Certifying the spin gap of an icosahedron in the Hubbard model

The 12 sites have one orbital each, and the 30 bonds are 1–2–…–7, 8–9–10–11–12, 1–6, 1–8, 1–9, 1–12, 2–6, 2–7, 2–9, 3–7, 3–9, 3–10, 4–7, 4–10, 4–11, 5–7, 5–11, 5–12, 6–12, 8–10, 8–11 and 8–12. The Hamiltonian is H = −t Σ hᵢⱼ + U Σ nᵢ↑nᵢ↓, where hᵢⱼ = Σσ (c†ᵢσ cⱼσ + h.c.) hops along a bond. Here t = 1 and U = 1, so energies are in units of t.

For eight electrons in this finite lattice model, E(S) is the lowest energy with total spin S. Which spin lies lowest, and by how much?

Bounds are rounded outwards (lower ones down, upper ones up). Gaps and percentages come from the rounded numbers.

The one-electron levels are −5, −2.236 (three times), 1 (five times) and 2.236 (three times), so eight free electrons close a shell below a gap of 3.236. The table has the first four of the five possible spins.

S | multiplets | free electrons | E(S) ≤ (Lanczos vector)
0 | 70,785 | −23.42 | −22.163
1 | 113,256 | −20.18 | −19.173
2 | 51,480 | −16.94 | −16.170
3 | 9,009 | −13.71 | −13.158

The trial states suggest Δ = E(1) − E(0) ≈ 2.990, but a positive lower bound on Δ needs a lower bound on E(1) above −22.163. We minimize ⟨H⟩ over moments for which ⟨A†B⟩ is a positive semidefinite matrix, and verify the dual solution in interval arithmetic. The sector enters as ⟨A†Z⟩ = 0 for Z = Σnᵢ − 8 and the total Sᶻ − S and S⁺, which annihilate a multiplet's top state. Moments are averaged over the 120 permutations of the sites that preserve H. Rung 0 draws A and B from 1, cᵢσ, nᵢ, nᵢ↑nᵢ↓, cᵢ↑cᵢ↓ and the spins Sᵢ, and each later rung adds a family, all together with adjoints, spin-rotated images and i ↔ j.

rung | added | moments | seconds | E(0) ≥ | E(1) ≥ | Δ ≥ | Δ ≤
0 | – | 20 and 33 | 0.2 | −23.417 | −20.181 | 1.982 | 4.244
1 | nᵢ↓cᵢ↑ on the 12 sites | 26 and 45 | 0.2 | −22.203 | −19.671 | 2.492 | 3.030
2 | Sᶻᵢcⱼ↑ + S⁻ᵢcⱼ↓ on the 30 bonds | 59 and 113 | 0.5 | −22.185 | −19.357 | 2.806 | 3.012
3 | Sᶻᵢcₖ↑ + S⁻ᵢcₖ↓ on the 30 pairs i, k two bonds apart | 115 and 236 | 1.8 | −22.179 | −19.346 | 2.817 | 3.006
4 | nᵢcⱼ↑ on the 30 bonds | 187 and 387 | 5.5 | −22.176 | −19.321 | 2.842 | 3.003
5 | c†ⱼ↓cᵢ↑cᵢ↓ on the 30 bonds | 275 and 571 | 9.9 | −22.173 | −19.318 | 2.845 | 3.000
6 | c†c and cc on all 66 pairs (the D, Q and G conditions) | 325 and 692 | 19 | −22.165 | −19.194 | 2.969 | 2.992

Rung 0 is the first to prove Δ > 0, and the last bracket is 0.77% as wide as the expected gap. For the other spins, rung 0 without the condition on S⁺ gives E(S) ≥ −16.945 for all S ≥ 2. So the ground state is a singlet, and these bounds put every other spin at least 2.969 higher. The differences of each rung's two lower bounds, 2.532, 2.828, 2.833, 2.855, 2.855 and 2.971 from rung 1 on, are only estimates. At rung 6, a rotation-invariant mixture with only ⟨S²⟩ ≥ 2 has 325 moments and gives E(1) ≥ −20.805, a loss of 1.611. Keeping Sᶻ = 1 but dropping the condition on S⁺ gives −19.194, with no loss at these digits.

Some uncertified moments at rung 6, beside the symmetry-averaged trial states', are:

moment | S = 0, optimum | S = 0, trial | S = 1, optimum | S = 1, trial
⟨Sᶻ₁⟩ | 0.000 | 0.000 | 0.083 | 0.083
⟨h₁₂⟩ | 0.778 | 0.778 | 0.670 | 0.670
electrons per orbital at −5.000 | 1.997 | 1.997 | 1.994 | 1.996
electrons per orbital at −2.236 | 1.994 | 1.994 | 1.662 | 1.663
electrons per orbital at 1.000 | 0.003 | 0.003 | 0.202 | 0.202
electrons per orbital at 2.236 | 0.002 | 0.002 | 0.003 | 0.002

For other values of U the first rungs give these lower bounds on Δ.

U | E(0) ≤ | E(1) ≤ | difference | rung 1 | rung 2 | rung 3 | rung 4 | rung 5 | rung 6
−8 | −40.360 | −36.050 | 4.310 | 1.335 | 1.427 | 1.600 | 2.087 | 2.983 | 3.195
−2 | −26.428 | −23.209 | 3.219 | 2.077 | 2.108 | 2.216 | 2.424 | 2.791 | 3.091
2 | −21.065 | −18.306 | 2.759 | 1.859 | 2.409 | 2.439 | 2.476 | 2.484 | 2.689
4 | −19.282 | −16.928 | 2.354 | 0.893 | 1.732 | 1.805 | 1.873 | 1.888 | 2.149
8 | −16.977 | −15.164 | 1.813 | −0.187 | 0.823 | 0.989 | 1.110 | 1.128 | 1.326
16 | −14.887 | −13.521 | 1.366 | −0.894 | 0.048 | 0.338 | 0.489 | 0.512 | 0.624